Thermal correlation of the spin-½ XXZ model on the honeycomb lattice at T = 20

The infinite honeycomb lattice has sites A and B in each cell (x,y). The bonds are A–B, A–B(−1,0), A–B(0,−1) and their translates, where a bare letter means cell 0. Each site has Pauli matrices X, Y, Z, and H is the sum of −XᵢXⱼ − YᵢYⱼ − 3 ZᵢZⱼ over bonds. Bound ⟨Z₁Z₂⟩, where spin 1 is on A and spin 2 is on B, in any equilibrium state at temperature T = 20 that has all of H's symmetries.

Bounds are rounded outwards (lower ones down, upper ones up), unless marked "about". Gaps come from the printed numbers.

In equilibrium no local operator a can lower the free energy, which gives the energy–entropy balance ⟨a†[H,a]⟩/T ≥ ⟨a†a⟩ ln(⟨a†a⟩/⟨aa†⟩). The right side is convex, and so at least its tangent (1 + t)⟨a†a⟩ − c⟨aa†⟩ whenever c ≥ eᵗ.

Number the nearby sites 3 = B(−1,0), 4 = B(0,−1), 5 = A(1,0), 6 = A(0,1). Then [H, X₁] = 2iZ₁Y₂ − 6iY₁Z₂ + 2iZ₁Y₃ − 6iY₁Z₃ + 2iZ₁Y₄ − 6iY₁Z₄ and [H, Z₁] = 2iY₁X₂ − 2iX₁Y₂ + 2iY₁X₃ − 2iX₁Y₃ + 2iY₁X₄ − 2iX₁Y₄, and so on. Symmetry, with complex conjugation, reduces the averages needed below to m₁ = ⟨Z₁Z₂⟩, m₂ = ⟨X₁X₂⟩, m₃ = ⟨Z₂Z₃⟩ and m₄ = ⟨X₂X₃⟩. Each inequality is scaled to whole numbers.

For a lower bound:
a = X₁X₂ − Y₁Y₂ has ⟨a†a⟩ = 2 + 2m₁, ⟨aa†⟩ = 2 + 2m₁ and ⟨a†[H,a]⟩ = 48m₁ + 16m₂ + 48m₃, and with t = 0, c = 1 gives 3m₁ + m₂ + 3m₃ ≥ 0.
a = X₂ + X₁ + iY₁Z₂ has ⟨a†a⟩ = 3 − 2m₁ + 4m₂, ⟨aa†⟩ = 3 + 2m₁ and ⟨a†[H,a]⟩ = −8 + 50m₁ + 6m₂ − 24m₃ + 8m₄, and with t = 0, c = 1 gives −4 + 65m₁ − 37m₂ − 12m₃ + 4m₄ ≥ 0.
a = X₂ − X₁ − iY₁Z₂ + iZ₁Y₂ has ⟨a†a⟩ = 4 − 4m₁ − 8m₂, ⟨aa†⟩ = 4 + 4m₁ and ⟨a†[H,a]⟩ = −32 + 80m₁ + 96m₂ − 48m₃ − 32m₄, and with t = −1/4, c = 11/14 gives −51 + 355m₁ + 378m₂ − 84m₃ − 56m₄ ≥ 0.
Added with weights 73, 12, 1, these make −99 + 1354m₁ + 7m₂ − 9m₃ − 8m₄ ≥ 0. As no m exceeds 1 in size, m₁ ≥ 75/1354, about 0.055.

For an upper bound:
a = X₁X₂ + Y₁Y₂ has ⟨a†a⟩ = 2 − 2m₁, ⟨aa†⟩ = 2 − 2m₁ and ⟨a†[H,a]⟩ = 48m₁ + 16m₂ − 48m₃, and with t = 0, c = 1 gives 3m₁ + m₂ − 3m₃ ≥ 0.
a = X₂ + X₁ − iY₁Z₂ − iZ₁Y₂ has ⟨a†a⟩ = 4 + 4m₁, ⟨aa†⟩ = 4 − 4m₁ + 8m₂ and ⟨a†[H,a]⟩ = 16 + 64m₁ + 32m₂ + 48m₃, and with t = 1/2, c = 5/3 gives 11 − 71m₁ + 112m₂ + 18m₃ ≥ 0.
a = X₂ − X₁ + iY₁Z₂ − iZ₁Y₂ has ⟨a†a⟩ = 4 + 4m₁, ⟨aa†⟩ = 4 − 4m₁ − 8m₂ and ⟨a†[H,a]⟩ = 32 + 80m₁ + 32m₂ + 48m₃, and with t = 1/2, c = 5/3 gives 17 − 65m₁ − 88m₂ + 18m₃ ≥ 0.
Added with weights 98, 7, 10, these make 247 − 853m₁ + 2m₂ + 12m₃ ≥ 0. As no m exceeds 1 in size, m₁ ≤ 261/853, about 0.306.

Imposing this for every a on k connected sites, at 12 equally spaced t up to ±0.6875, with stationarity and positive density matrices on k + 1 sites, is a semidefinite program. Gaps are relative to a 14-site cluster's uncertified 0.15.
k | shapes of k sites | unknown averages | m₁ ≥ | m₁ ≤ | gap | time
1 | 1 | 2 | −0.203 | 1.000 | 802% | 0.09 s
2 | 1 | 4 | 0.077 | 0.280 | 135% | 0.1 s
3 | 1 | 31 | 0.106 | 0.210 | 69% | 0.6 s

At k = 3, the range is [−1.000, 1.000] without the balance inequalities, [0.106, 0.459] with only the negative t, [0.092, 0.212] with only the positive t, and [0.105, 0.220] with four t up to ±0.5625. Leaving out stationarity changes neither end by as much as 0.001. At other temperatures, with the t spaced to suit, it is [0.034, 0.041] at T = 80, [0.063, 0.088] at T = 40, [0.148, 0.537] at T = 10 and [0.169, 0.914] at T = 5.